Freezing one spin at a time: a lower bound for an acyclic C₁₂H₁₄ dianion in the Hubbard model

The neutral parent is C₁₂H₁₄, with the SMILES [CH2]C(=C)C(=C)C=C(C=C)C([CH2])=C. Its 12 carbons, numbered in that order, have one π orbital each, and the 11 bonds are 1–2–3, 4–5, 6–7–8–9, 10–11, 2–4, 4–6, 7–10 and 10–12. The Hamiltonian is H = −t Σ hᵢⱼ + U Σ nᵢ↑nᵢ↓, where hᵢⱼ = Σσ (c†ᵢσ cⱼσ + h.c.) hops along a bond. Here t = 1 and U = 1, so energies are in units of t.

We bound E₀, the lowest energy of this finite lattice model with 14 π electrons, from below using only 12×12 matrices.

Bounds are rounded outwards (lower ones down, upper ones up), unless marked “about”. Gaps and percentages come from the printed numbers.

The Hückel levels are ±2.2005, ±1.8727, ±1.2219, ±1, ±0.3972 and 0 (twice), so 14 free electrons close a shell below a gap of 0.3972. Minimizing the one-body part and the interaction separately gives about −11.38. From above, the best determinant found gives −9.1557 and a Lanczos vector of spin 0 over 627,264 determinants gives E₀ ≤ −9.3849, a correlation energy of 0.2292.

Every multiplet has a state with seven electrons of each spin. Write H = H↑ + H↓, where H↑ has the up spins' one-body terms and half of the interaction. The down electrons don't move in H↑ (a Falicov–Kimball model), so its minimum is found by freezing them on seven atoms, raising those by 0.5, and filling the lowest seven levels. H↓ has the same minimum. There are 792 patterns, in 428 symmetry classes, and all were bounded in interval arithmetic in 0.03 s. These are the lowest eight and the highest two. A bond is cut if just one of its ends holds a frozen electron.

frozen on | equivalent patterns | bonds cut | moving electrons there | energy ≥
{2, 4, 5, 6, 7, 8, 10} | 1 | 5 | 3.13 | −5.0372
{2, 4, 5, 6, 8, 9, 10} | 1 | 7 | 3.18 | −5.0251
{2, 5, 6, 7, 8, 9, 10} | 1 | 7 | 3.20 | −5.0192
{2, 4, 5, 6, 7, 9, 10} | 1 | 6 | 3.20 | −5.0183
{2, 4, 6, 7, 8, 9, 10} | 1 | 5 | 3.20 | −5.0166
{2, 4, 5, 7, 8, 9, 10} | 1 | 6 | 3.22 | −5.0123
{2, 4, 5, 6, 7, 8, 9} | 1 | 3 | 3.36 | −4.9773
{4, 5, 6, 7, 8, 9, 10} | 1 | 3 | 3.37 | −4.9758
{1, 2, 3, 5, 10, 11, 12} | 1 | 3 | 4.34 | −4.4819
{1, 2, 3, 6, 10, 11, 12} | 1 | 4 | 4.36 | −4.4779

With {2, 4, 5, 6, 7, 8, 10} frozen, the filled levels are −1.773, −1.520, −0.972, −0.699, −0.073 and 0 (twice), and the next is 0.769. Before rounding, the filled levels add up to the table's first energy, so E₀ ≥ 2×(−5.0372) = −10.0744. That closes 65% of the distance from −11.38 to the upper bound and leaves 301% of the correlation energy.

Nothing yet makes the frozen and the moving electrons share one density, as the two spins do at Sᶻ = 0 in any multiplet. Adding Σ wᵢ(nᵢ↑ − nᵢ↓) to H↑ and subtracting it from H↓ leaves H unchanged, and keeps the halves mirror images. A moving electron now pays wᵢ and a frozen one −wᵢ. The table gives mean densities per spin and atom for the pattern above, each rounded on its own, and tuned values of w, with w₁ = 0.

equivalent atoms | frozen | moving | trial state | w
1, 3 | 0 | 0.80 | 0.72 | 0
2 | 1 | 0.42 | 0.54 | −0.12
4 | 1 | 0.51 | 0.50 | −0.11
5 | 1 | 0.41 | 0.52 | −0.09
6 | 1 | 0.42 | 0.51 | −0.1
7 | 1 | 0.53 | 0.50 | −0.11
8 | 1 | 0.41 | 0.50 | −0.11
9 | 0 | 0.66 | 0.50 | −0.1
10 | 1 | 0.43 | 0.54 | −0.12
11, 12 | 0 | 0.80 | 0.72 | 0

lowest patterns now | bonds cut | filled levels' sum ≥ | Σw over the pattern | energy ≥
{1, 3, 4, 7, 8, 9, 11} | 8 | −5.1682 | −0.43 | −4.7382
{1, 3, 4, 7, 9, 10, 11} | 9 | −5.1780 | −0.44 | −4.7380
{1, 3, 4, 7, 9, 11, 12} | 11 | −5.0563 | −0.32 | −4.7363
{1, 4, 7, 8, 9, 10, 11} | 6 | −5.2862 | −0.55 | −4.7362
{1, 4, 5, 6, 8, 10, 11} | 7 | −5.2661 | −0.53 | −4.7361
{1, 2, 5, 6, 8, 10, 11} | 9 | −5.2757 | −0.54 | −4.7357

So E₀ ≥ 2×(−4.7382) = −9.4764, and the gap shrinks by 87%, to 40% of the correlation energy. For other U and electron numbers N the same steps give:

U | N | a lowest pattern at w = 0 | bonds cut | E₀ ≥ | with tuned w | E₀ ≤ (determinant)
−4 | 14 | {1, 3, 4, 7, 9, 11, 12} | 11 | −35.219 | −34.790 | −33.071
0.5 | 14 | {2, 4, 5, 6, 7, 8, 10} | 5 | −11.683 | −11.354 | −11.265
2 | 14 | {2, 4, 5, 6, 7, 8, 10} | 5 | −7.101 | −6.233 | −5.189
4 | 14 | {2, 4, 5, 6, 7, 8, 10} | 5 | −1.836 | −0.694 | 1.363
8 | 14 | {2, 4, 5, 6, 7, 8, 10} | 5 | 7.368 | 8.590 | 11.245
16 | 14 | {2, 4, 5, 6, 7, 8, 10} | 5 | 24.201 | 25.174 | 27.852
1 | 12 | {1, 3, 5, 6, 8, 10} | 10 | −11.178 | −11.178 | −10.671
1 | 16 | {1, 2, 4, 6, 7, 8, 9, 10} | 4 | −7.883 | −7.333 | −7.132